A renormalized lower bound for the spin-1 XXZ chain with single-ion anisotropy and a Dzyaloshinskii–Moriya term

Each site n ∈ ℤ has a spin Sₙ of length 1 (ħ = 1), and

H = Σₙ [SˣₙSˣₙ₊₁ + SʸₙSʸₙ₊₁ + 0.5 (SᶻₙSᶻₙ₊₁ + SᶻₙSˣₙ₊₁ − SˣₙSᶻₙ₊₁) + (Sᶻₙ)²].

Bound the ground-state energy per site, e, by consistent marginals that a matrix-product tensor compresses.

Bounds are rounded outwards (lower ones down, upper ones up). Gaps come from the printed numbers.

Turning every second spin by π about y makes the summand −SˣₙSˣₙ₊₁ + SʸₙSʸₙ₊₁ − 0.5 (SᶻₙSᶻₙ₊₁ + SᶻₙSˣₙ₊₁) + (Sᶻₙ)² + 0.5 SˣₙSᶻₙ₊₁, and all below is in that frame. Take the matrix-product state with A(+) = [[−3, −3], [−2, −1]], A(0) = [[6, 0], [0, −3]] and A(−) = [[−3, 2], [3, −1]]. On the entries 11, 12, 22 of a symmetric M, its transfer map M → ΣAMAᵀ is [[54, 6, 13], [−3, 0, 1], [13, −2, 11]], with leading eigenvalue 57.39. Contracting with the left and right fixed points [[0.780, 0.037], [0.037, 0.220]] and [[0.780, −0.037], [−0.037, 0.220]] (shown rounded) gives ⟨SˣₙSˣₙ₊₁⟩ = 0.71027, ⟨SʸₙSʸₙ₊₁⟩ = −0.33100, ⟨SᶻₙSᶻₙ₊₁⟩ = 0.14367, ⟨(Sᶻₙ)²⟩ = 0.40361, ⟨SᶻₙSˣₙ₊₁⟩ = 0.04690 and ⟨SˣₙSᶻₙ₊₁⟩ = −0.04690, so e ≤ −0.7563. Bond dimension χ = 48 gives e ≤ −0.8150. The best product state found has −0.5625, which puts the correlation energy at about 0.2525. Gaps to −0.8150, in brackets below, are fractions of that.

Minimizing the energy over density matrices of a window whose left and right marginals agree gives e ≥ −1.230 on 2 sites (164%), −0.906 on 3 (36%), −0.868 on 4 (21%) and −0.838 on 5 (9.1%), the last in 10 s.

Beyond four sites, keep only ω = (1⊗W⊗1)ρ(1⊗W⊗1)ᵀ, of side 9χ², where W sends the inner spins to the product of their matrices: ++ → [[15, 12], [8, 7]], +0 → [[−18, 9], [−12, 3]], +− → [[0, −3], [3, −3]], 0+ → [[−18, −18], [6, 3]], 00 → [[36, 0], [0, 9]], 0− → [[−18, 12], [−9, 3]], −+ → [[5, 7], [−7, −8]], −0 → [[−18, −6], [18, 3]], −− → [[15, −8], [−12, 7]], and so on. If R and L multiply in one more spin's matrix on the right and on the left, the next length's ω′ ⪰ 0 has tr_right ω′ = (1⊗R)ω(1⊗R)ᵀ and tr_left ω′ = (L⊗1)ω(L⊗1)ᵀ. The true state meets all these conditions whatever the tensor, so each entry below is a lower bound on e. A column ends when it stalls, closes the gap or grows costly.

sites | side of ρ | the tensor above | a χ = 3 tensor with energy −0.782
6 | 729 | −0.838 (9.1%), 0.2 s | −0.835 (7.9%), 2 s
8 | 6561 | −0.831 (6.3%), 0.3 s | −0.826 (4.4%), 5 s
12 | 3¹² | −0.829 (5.5%), 0.5 s | −0.8201 (2.0%), 9 s
16 | 3¹⁶ | −0.828 (5.1%), 0.7 s | −0.8189 (1.5%), 14 s
24 | 3²⁴ | −0.828 (5.1%), 1 s | −0.8185 (1.4%), 30 s

Compression leaves a gap of 0.0035 at best in this table, 6.6 times smaller than the 0.0230 of five full sites. A random χ = 2 tensor gives −0.847 (13%) on 12 sites. Altogether −0.8185 ≤ e ≤ −0.8150. The lower bound comes from the table's entry for 24 sites and χ = 3, and the upper from the state with χ = 48, by separate certificates that are not printed.

uncertified mean, in the turned frame | optimum on 24 sites, χ = 3 | a trial state of large χ
SˣₙSˣₙ₊₁ | 0.3986 | 0.3774
SʸₙSʸₙ₊₁ | −0.6424 | −0.6616
SᶻₙSᶻₙ₊₁ | 0.1741 | 0.1670
(Sᶻₙ)² | 0.4249 | 0.4210
SᶻₙSˣₙ₊₁ | 0.1153 | 0.1135
SˣₙSᶻₙ₊₁ | −0.1153 | −0.1135